A wire network of eight cells at flux 2/5 per square

1 2 · ·
3 4 5 6
7 8 · ·

Equal digits mark the unit squares of one cell, and thin wires follow the cells' outlines. With f = 2/5 flux quanta per square, bound the lowest eigenvalue λ of (−i d/ds − a)², where a is the vector potential along a wire and junctions are Kirchhoff. In a superconductor, λ sets the Little–Parks shift of Tc.

Bounds are rounded outwards (lower ones down, upper ones up). Percentages come from the printed bounds.

From the picture's lower left corner, the junctions are at A(1, 3), B(0, 2), C(1, 2), D(2, 2), E(3, 2), F(0, 1), G(1, 1), H(2, 1), I(3, 1), J(1, 0). A ring of length P whose flux is δ from an integer costs at least (2πδ/P)². Share out each wire's kinetic energy among rings:

cells enclosed | wires | P | flux | level | share | share×level ≥
1 | AB AC BC | 4 | 2/5 | π²/25 | 1/2 | 0.197
2 | AC AD CD | 4 | 2/5 | π²/25 | 1/2 | 0.197
3 | BC BF CG FG | 4 | 2/5 | π²/25 | 1/2 | 0.197
5 | DE DH EI HI | 4 | 2/5 | π²/25 | 1/2 | 0.197
6 | EI EI′ | 4 | 2/5 | π²/25 | 1/2 | 0.197
7 | FG FJ GJ | 4 | 2/5 | π²/25 | 1/2 | 0.197
8 | GH GJ HJ | 4 | 2/5 | π²/25 | 1/2 | 0.197
4, 5, 6 | CD CG DE EI′ GH HI | 8 | 6/5 | π²/400 | 1/2 | 0.012
1, 2, 3, 4, 7, 8 | AB AD BF DH FJ HJ | 10 | 12/5 | 4π²/625 | 1/2 | 0.031

No wire's shares may exceed 1 in all, and each wire collects share×level from every ring through it. The phase θ is for later.

wire | cells beside it | ℓ | θ = 2πf∫x dy | share used | cost per probability
AB | 1 | 2 | 0 | 1 | 0.197 + 0.031 = 0.228
AC | 1, 2 | 1 | −4π/5 | 1 | 0.197 + 0.197 = 0.394
AD | 2 | 2 | −8π/5 | 1 | 0.197 + 0.031 = 0.228
BC | 1, 3 | 1 | 0 | 1 | 0.197 + 0.197 = 0.394
BF | 3 | 1 | 0 | 1 | 0.197 + 0.031 = 0.228
CD | 2, 4 | 1 | 0 | 1 | 0.197 + 0.012 = 0.209
CG | 3, 4 | 1 | −4π/5 | 1 | 0.197 + 0.012 = 0.209
DE | 5 | 1 | 0 | 1 | 0.197 + 0.012 = 0.209
DH | 4, 5 | 1 | −8π/5 | 1 | 0.197 + 0.031 = 0.228
EI | 5, 6 | 1 | −12π/5 | 1 | 0.197 + 0.197 = 0.394
EI′ | 6 | 3 | −16π/5 | 1 | 0.197 + 0.012 = 0.209
FG | 3, 7 | 1 | 0 | 1 | 0.197 + 0.197 = 0.394
FJ | 7 | 2 | 0 | 1 | 0.197 + 0.031 = 0.228
GH | 4, 8 | 1 | 0 | 1 | 0.197 + 0.012 = 0.209
GJ | 7, 8 | 1 | −4π/5 | 1 | 0.197 + 0.197 = 0.394
HI | 5 | 1 | 0 | 1 | 0.197 + 0.012 = 0.209
HJ | 8 | 2 | −8π/5 | 1 | 0.197 + 0.031 = 0.228

The cheapest wire bounds the whole, so λ ≥ 0.209, set by CD, CG, DE, EI′, GH and HI. From above, London's trial state has constant modulus. If its phase winds (1, 0, 0, 1, 0, 0, 1, 0) times around the cells, its loop currents 2πj obey Kirchhoff's equations, with lengths as resistances and winding − flux as the source:

4j₁ − j₂ − j₃ = 1 − 2/5
−j₁ + 4j₂ − j₄ = −2/5
−j₁ + 4j₃ − j₄ − j₇ = −2/5
−j₂ − j₃ + 4j₄ − j₅ − j₈ = 1 − 2/5
−j₄ + 4j₅ − j₆ = −2/5
−j₅ + 4j₆ = −2/5
−j₃ + 4j₇ − j₈ = 1 − 2/5
−j₄ − j₇ + 4j₈ = −2/5

Thus j ≈ (0.1388, −0.0397, −0.0050, 0.1024, −0.1060, −0.1265, 0.1388, −0.0397), and Σj×(right side) ≈ 0.3548. Times 4π², over the total length 23, this gives λ ≤ 0.6090. The windings (1, 0, 0, 1, 0, 1, 1, 0) give the next-lowest value, 0.6352.

Solving on each wire gives an exact count. The levels below k² number Σ⌊kℓ/π⌋ plus the negative pivots of the Hermitian matrix with diagonal Σ cot kℓ and off-diagonals −Σexp(iθ)/sin kℓ.

Here every kℓ is below π, so only the pivots count.

k | pivots, A to J | count
0.6944 | 1.57, 1.93, 2.78, 2.73, 0.944, 0.978, 2.39, 1.52, 0.499, 0.0020 | 0
0.6945 | 1.57, 1.93, 2.77, 2.73, 0.943, 0.976, 2.39, 1.51, 0.498, −0.0010 | 1

The count gives 0.48219 ≤ λ ≤ 0.48234. The rings reach 43% of that upper bound, and London's exceeds it by 26%.

The three methods at this and other fields:

flux f | rings' bound, best shares | λ | London's bound | windings
1/20 | 0.0136 | 0.0217 to 0.0218 | 0.0219 | (0, 0, 0, 0, 0, 0, 0, 0)
1/10 | 0.0505 | 0.0849 to 0.0850 | 0.0874 | (0, 0, 0, 0, 0, 0, 0, 0)
1/5 | 0.119 | 0.237 to 0.238 | 0.339 | (0, 0, 0, 1, 0, 0, 0, 0)
3/10 | 0.176 | 0.385 to 0.386 | 0.467 | (0, 0, 0, 1, 0, 0, 0, 0)
2/5 | 0.216 | 0.48219 to 0.48234 | 0.609 | (1, 0, 0, 1, 0, 0, 1, 0)
1/2 | 0.330 | 0.430 to 0.431 | 0.566 | (0, 1, 1, 0, 1, 0, 0, 1)